Is there a gap in a qutrit chain with the moves 02 ↔ 11 and 12 ↔ 21?

Each site of an infinite chain has the states |0⟩, |1⟩, |2⟩, and H = Σhᵢ, where hᵢ acts on 2 consecutive sites as P₁ + P₂ + P₃, with orthogonal projectors on
P₁: |02⟩ − |11⟩
P₂: |12⟩ − 2|21⟩
P₃: |20⟩
Bound Δ, the infimum of the positive spectrum over all finite defects and domain walls between zero-energy states.

All bounds are rounded outwards (lower ones down, upper ones up). The percentage width comes from the printed bounds.

The moves conserve the count N(1) + 2N(2). Up to period 3, the repeating patterns on which no term acts are 0, 2, 01 and 001.

Upper bounds. H maps a finite defect in such patterns only to other shapes and positions of it, and any positive level among these is at least Δ (z is the Bloch phase per step, tried at ±1). A search of hundreds of defects for low levels gave these examples:
- …222 000… cannot move. On it H = 1.
- …000 2 000… and …000 11 000… form a closed class, which stays in place. On it 2H = [[3,−1], [−1,1]]. Here the lowest level is (2 − √2)/2 ≤ 0.2929.
- …222 1 222… only hops, in steps of 1. On it 5H = 5 − 2z − 2z⁻¹. At z = 1 this is 1/5.
- …0101 1 222… reaches more than 1000 shapes. Keeping 3, 10, 40, 200, 1000 of them, always adding the narrowest neighbour (widths up to 2, 4, 5, 6, 8), and minimizing ⟨H²⟩/⟨H⟩, which ignores zero modes, gives Δ ≤ 0.419, 0.116, 0.0468, 0.0211, 0.0110.

On 3 sites, h₁+h₂ splits the strings on which it acts into connected classes:
002 011: [[1,−1], [−1,1]]/2, eigenvalues 0, 1
012 021 102 111: [[2,−4,0,0], [−4,13,0,−5], [0,0,5,−5], [0,−5,−5,10]]/10, characteristic polynomial x(x − 1)(20x² − 40x + 7), eigenvalues 0, (10 − √65)/10, 1, (10 + √65)/10
020 110: [[3,−1], [−1,1]]/2, characteristic polynomial 2x² − 4x + 1, eigenvalues (2 − √2)/2, (2 + √2)/2
022 112 121 202 211: [[5,−5,0,0,0], [−5,7,−4,0,0], [0,−4,10,0,−4], [0,0,0,15,−5], [0,0,−4,−5,13]]/10, characteristic polynomial (x − 1)(100x⁴ − 400x³ + 484x² − 168x + 1), eigenvalues 0.00606, 0.585, 1, 1.41, …
120 210: [[6,−2], [−2,4]]/5, characteristic polynomial 5x² − 10x + 4, eigenvalues (5 − √5)/5, (5 + √5)/5
122 212 221: [[1,−2,0], [−2,5,−2], [0,−2,4]]/5, eigenvalues 0, 3/5, 7/5
200 (and 2 more with this spectrum): 1

Lower bounds. Let εₘ be the least nonzero level of m consecutive terms with open ends. Terms more than 1 apart commute, so their products are ≥ 0, and ‖h‖ ≤ 1. Squaring the block and adding its translates, as Knabe did, then gives Δ ≥ (mεₘ − 1)/(m − 1), which no length below makes positive. More flexibly, a semidefinite program makes Σᵢⱼhᵢhⱼ/(m − |i − j|) − γΣhᵢ/m + Y⊗1 − 1⊗Y ≥ 0 on the block, where Y acts on the excited states of m − 1 terms, within each class of strings that they connect. Over all translates Y cancels and only distant products are missing, so H² ≥ γH and Δ ≥ γ.
m | largest matrix | εₘ ≥ | in the class of | unknowns in Y | γ | seconds
2 | 5 | 0.00605 | 022 | 3 | fails (≈ −0.76) | 0.02
3 | 12 | 0.00209 | 0122 | 34 | fails (≈ −0.072) | 0.05
4 | 30 | 0.00216 | 00122 | 237 | fails (≈ −0.0051) | 0.2
5 | 76 | 0.00216 | 000122 | 1526 | 0.00123 | 3
6 | 196 | 0.00216 | 0000122 | – | not run | 0.2

What mattered at m = 5. Each version of that inequality is limited by a worst block state (uncertified), whose products at distance 0, 1, … add up to about the best γ, in units of its energy. With Y = 0 it has 46, 51, 3, <1, ≈0% of its energy on successive terms, whereas Y forces equal shares.
version | % of its energy in the leading parts of h | products by distance | γ
Y = 0 | P₁: 46, P₂: 31, P₃: 23 | 1.000, −1.261, 0.026, 0.002, 0.0001 | none
no products beyond distance 1 | P₁: 50, P₂: 31, P₃: 19 | 1.000, −1.219 | none
full | P₂: 44, P₁: 39, P₃: 17 | 1.0000, −1.1166, 0.1119, 0.0053, 0.0006 | 0.00123

So 0.00123 ≤ Δ ≤ 0.0110, a width of 89% of the upper bound.